Temple and Schur bounds for Cu₆ as a sawtooth ring of 3 triangles

All 6 sites are Cu²⁺ (s = 1/2). H = Σ J Sᵢ·Sⱼ over 9 bonds (model values, cm⁻¹):
J = −12 on 1–5
J = 10 on 1–2, 1–6, 2–3, 3–4, 4–5, 5–6
J = −10 on 1–3, 3–5
Bound E(S), the lowest energy of total spin S, and find the ground state's spin.

Bounds are rounded outwards (lower ones down, upper ones up), and the squared elements w and the terms of Schur's sum are rounded up. Errors and differences come from the printed numbers.

With S(…) summing spins, H is H₀ = −12 S₁·S₅ − 10 S(1,5)·S₃ + 10 S(1,3,5)·S(2,4,6) plus V = −10 S₁·S₄ − 10 S₂·S₅ − 10 S₃·S₆. If S(1,5), S(1,3,5), S(2,6) and S(2,4,6) have spins a, b, c and d, H₀ has Kambe's levels ε = −a(a+1) − 10 b(b+1) − 5 d(d+1) + 5 S(S+1) + 12.75. Piece by piece,
  −10 S₁·S₄ ≥ −10×(1/2)×(1/2) = −2.5
  −10 S₂·S₅ ≥ −10×(1/2)×(1/2) = −2.5
  −10 S₃·S₆ ≥ −10×(1/2)×(1/2) = −2.5
So V ≥ −2.5 − 2.5 − 2.5 = −7.5.

By Weyl, a sector's nth level is at least its nth ε − 7.5; ρ is this bound for n = 2. Its first Kambe state has ⟨H⟩ = η ≥ E, where each bond of V adds J × projection factors × the dot product of the groups it joins. V's squared elements w to other states follow from 6j symbols, and only nonzero ones are listed. Temple gives E ≥ η − Σw/(ρ − η) if η < ρ. The Schur complement gives E ≥ L if L < ρ and Σ w/(ε − 7.5 − L) ≤ η − L.

S = 0, 5 multiplets: (a, b, c, d) = (1, 3/2, 1, 3/2) at ε = −45.5, (1, 1/2, 0, 1/2) at −0.5, (1, 1/2, 1, 1/2) at −0.5, (0, 1/2, 0, 1/2) at 1.5, …
  η = −45.5 − 10×(1/3)×(1/3)×(−15/4) − 10×(1/3)×(1/3)×(−15/4) − 10×(1/3)×(1/3)×(−15/4) = −33, and ρ = −8.
  To (1, 1/2, 0, 1/2) at −0.5: w = (−10 − 2×10)²×1/24 = 37.5
  To (1, 1/2, 1, 1/2) at −0.5: w = (−2×10 + 10 − 2×10)²×1/72 = 12.5
  To (0, 1/2, 0, 1/2) at 1.5: w = 10²×1/8 = 12.5
  To (0, 1/2, 1, 1/2) at 1.5: w = (−2×10 − 10)²×1/24 = 37.5
  Temple: E ≥ −33 − 100/25 ≥ −37.00.
  Schur: L = −36.41 works, as 37.5/28.41 + 12.5/28.41 + 12.5/30.41 + 37.5/30.41 ≤ 1.32 + 0.44 + 0.412 + 1.234 = 3.406 ≤ 3.41.

S = 1, 9 multiplets: (a, b, c, d) = (1, 3/2, 1, 3/2) at ε = −35.5, (1, 3/2, 0, 1/2) at −20.5, (1, 3/2, 1, 1/2) at −20.5, (1, 1/2, 1, 3/2) at −5.5, …
  η = −35.5 − 10×(1/3)×(1/3)×(−11/4) − 10×(1/3)×(1/3)×(−11/4) − 10×(1/3)×(1/3)×(−11/4) = −79/3, between −26.334 and −26.333, and ρ = −28.
  To (1, 1/2, 0, 1/2) at 9.5: w = (−10 − 2×10)²×5/216 < 20.84
  To (1, 1/2, 1, 1/2) at 9.5: w = (−2×10 + 10 − 2×10)²×5/648 < 6.945
  To (0, 1/2, 0, 1/2) at 11.5: w = 10²×5/72 < 6.945
  To (0, 1/2, 1, 1/2) at 11.5: w = (−2×10 − 10)²×5/216 < 20.84
  Temple fails, as η ≥ ρ.
  Schur: L = −28.13 works, as 20.84/30.13 + 6.945/30.13 + 6.945/32.13 + 20.84/32.13 ≤ 0.692 + 0.231 + 0.217 + 0.649 = 1.789 ≤ 1.796.

Diagonalization certifies −35.081 ≤ E(0) ≤ −35.080. Errors from that upper end, relative to η − E ≈ −33 + 35.08 = 2.08, with Schur and Ritz keeping the lowest Kambe states exactly:
  Weyl: ≥ −53 (862%)
  Temple: ≥ −37.00 (92%)
  1 state: ≥ −36.41 (64%), ≤ −33 (100%)
  3 states: ≥ −35.53 (22%), ≤ −34.21 (42%)
With the true second level, about −7.10, in place of ρ, Temple's formula would give −33 − 100/25.9 ≈ −36.86, an error of 86%.

For other spins Weyl gives E(2) ≥ −23 from (1, 3/2, 1, 3/2), E(3) ≥ 7 from (1, 3/2, 1, 3/2). So S = 0 is lowest, by between −28.13 + 35.08 = 6.95 and −26.333 + 35.081 = 8.748 cm⁻¹.